Sharing the kinetic energy among the terms of the potential 10√r + 2r + r³

In the continuum in three dimensions, H = −∇² + V(r) (ħ = 1, mass ½), with V(r) = 10√r + 2r + r³. Bound the lowest level E for ℓ = 0, ℓ = 4 and ℓ = 6 by splitting H into three one-term problems. Errors, in brackets, are relative to the kinetic energy.

Bounds are rounded outwards (lower ones down, upper ones up), and the scaled levels ε are rounded down. Errors come from the printed numbers.

Give each term a share x of T = −∇². The lowest level of a sum is at least the sum of the lowest levels, which by scaling are 10^(4/5) x^(1/5) ε for 10√r, 2^(2/3) x^(1/3) ε for 2r and x^(3/5) ε for r³. Each ε is the level for coefficients of unit size. It depends on λ, where the centrifugal term is (λ² − ¼)/r². Validated node counts bound ε from below. The best shares make ⟨T⟩ equal in the pieces' own ground states. Next, λ²/r² can have its own shares y, so that a piece's kinetic part is proportional to x(−d²/dr² − 1/(4r²)) + yλ²/r², and its own λ is λ√(y/x). The best y make the pieces agree on ⟨1/r²⟩ too. Moments are uncertified, as is a piece's slack, which is its energy in the true state minus its lowest level. Errors are measured from the middle of the true level's interval.

For ℓ = 0, λ = 0.5, and the true level has 13.971712 < E < 13.971713, ⟨T⟩ ≈ 3.68 and ⟨1/r²⟩ ≈ 5.30. With ε = 1.83339, 2.3381 and 3.45056, equal shares give 9.286 + 2.573 + 1.785, or E ≥ 13.64 (9.0%), and ⟨T⟩ ≈ 5.57, 2.57 and 3.21. Shares 0.564, 0.196 and 0.24 give 10.3160 + 2.1559 + 1.4656, or E ≥ 13.937 (0.94%), with ⟨T⟩ ≈ 3.66, 3.67 and 3.66, and ⟨1/r²⟩ ≈ 5.57, 5.29 and 4.62. With both kinds of share:
term | x | y | own λ | ε | level | ⟨1/r²⟩ | share of slack
10√r | 0.52 | 0.623 | 0.54728 | 1.8595 | 10.2943 | 5.32 | 35%
2r | 0.2 | 0.194 | 0.49244 | 2.32959 | 2.1626 | 5.31 | 2%
r³ | 0.28 | 0.183 | 0.40422 | 3.20216 | 1.4919 | 5.31 | 63%
This sums to E ≥ 13.948 (0.64%), so y removes 32% of the error. The radial function exp(−½(r/b)²) has ⟨H⟩ ≈ 1.5/b² + 10.3705√b + 2.25676b + 2.25676b³. At b = 0.639 that is 3.6736 + 8.2899 + 1.4421 + 0.5888, so E ≤ 13.995 (0.63%). The radial function exp(−½(r/b)^1.8) has ⟨H⟩ ≈ 1.2412153/b² + 10.831071√b + 2.471056b + 3.077456b³. At b = 0.581 that is 3.677010 + 8.255806 + 1.435684 + 0.603560, so E ≤ 13.97206 (0.0094%).

For ℓ = 4, λ = 4.5, and the true level has 31.737020 < E < 31.737021, ⟨T⟩ ≈ 11.5 and ⟨1/r²⟩ ≈ 0.466. With ε = 3.21233, 5.79442 and 15.5358, equal shares give 16.27 + 6.38 + 8.04, or E ≥ 30.6 (9.9%), and ⟨T⟩ ≈ 9.76, 6.38 and 14.5. Shares 0.271, 0.138 and 0.591 give 15.6104 + 4.7532 + 11.3315, or E ≥ 31.695 (0.37%), with ⟨T⟩ ≈ 11.5, 11.5 and 11.5, and ⟨1/r²⟩ ≈ 0.483, 0.475 and 0.456. With both kinds of share:
term | x | y | own λ | ε | level | ⟨1/r²⟩
10√r | 0.19 | 0.29 | 5.5595 | 3.45541 | 15.64049 | 0.466
2r | 0.11 | 0.144 | 5.1487 | 6.25206 | 4.75526 | 0.465
r³ | 0.7 | 0.566 | 4.0464 | 14.0404 | 11.33544 | 0.466
This sums to E ≥ 31.7311 (0.051%), so y removes 86% of the error. The radial function r⁴ exp(−½(r/b)²) has ⟨H⟩ ≈ 5.5/b² + 15.0516431√b + 4.5851598b + 13.75548b³. At b = 0.691 that is 11.518783 + 12.511891 + 3.168345 + 4.538474, so E ≤ 31.73750 (0.0042%).

For ℓ = 6, λ = 6.5, and the true level has 40.12034 < E < 40.12035, ⟨T⟩ ≈ 15.8 and ⟨1/r²⟩ ≈ 0.323. With ε = 3.65155, 7.1559 and 22.4001, equal shares give 18.49 + 7.88 + 11.59, or E ≥ 37.9 (14%), and ⟨T⟩ ≈ 11.1, 7.88 and 20.9. Shares 0.214, 0.117 and 0.669 give 16.9262 + 5.5558 + 17.5997, or E ≥ 40.081 (0.25%), with ⟨T⟩ ≈ 15.8, 15.8 and 15.8, and ⟨1/r²⟩ ≈ 0.334, 0.330 and 0.319. With both kinds of share:
term | x | y | own λ | ε | level | ⟨1/r²⟩
10√r | 0.14 | 0.227 | 8.2768 | 3.98425 | 16.96572 | 0.323
2r | 0.089 | 0.122 | 7.6102 | 7.85766 | 5.56899 | 0.323
r³ | 0.771 | 0.651 | 5.9728 | 20.5511 | 17.58198 | 0.323
This sums to E ≥ 40.1166 (0.024%), so y removes 90% of the error. The radial function r⁶ exp(−½(r/b)^2.1) has ⟨H⟩ ≈ 8.67739/b² + 15.7661√b + 5.01246b + 17.28459b³. At b = 0.741 that is 15.80348 + 13.57167 + 3.71423 + 7.03256, so E ≤ 40.1220 (0.010%).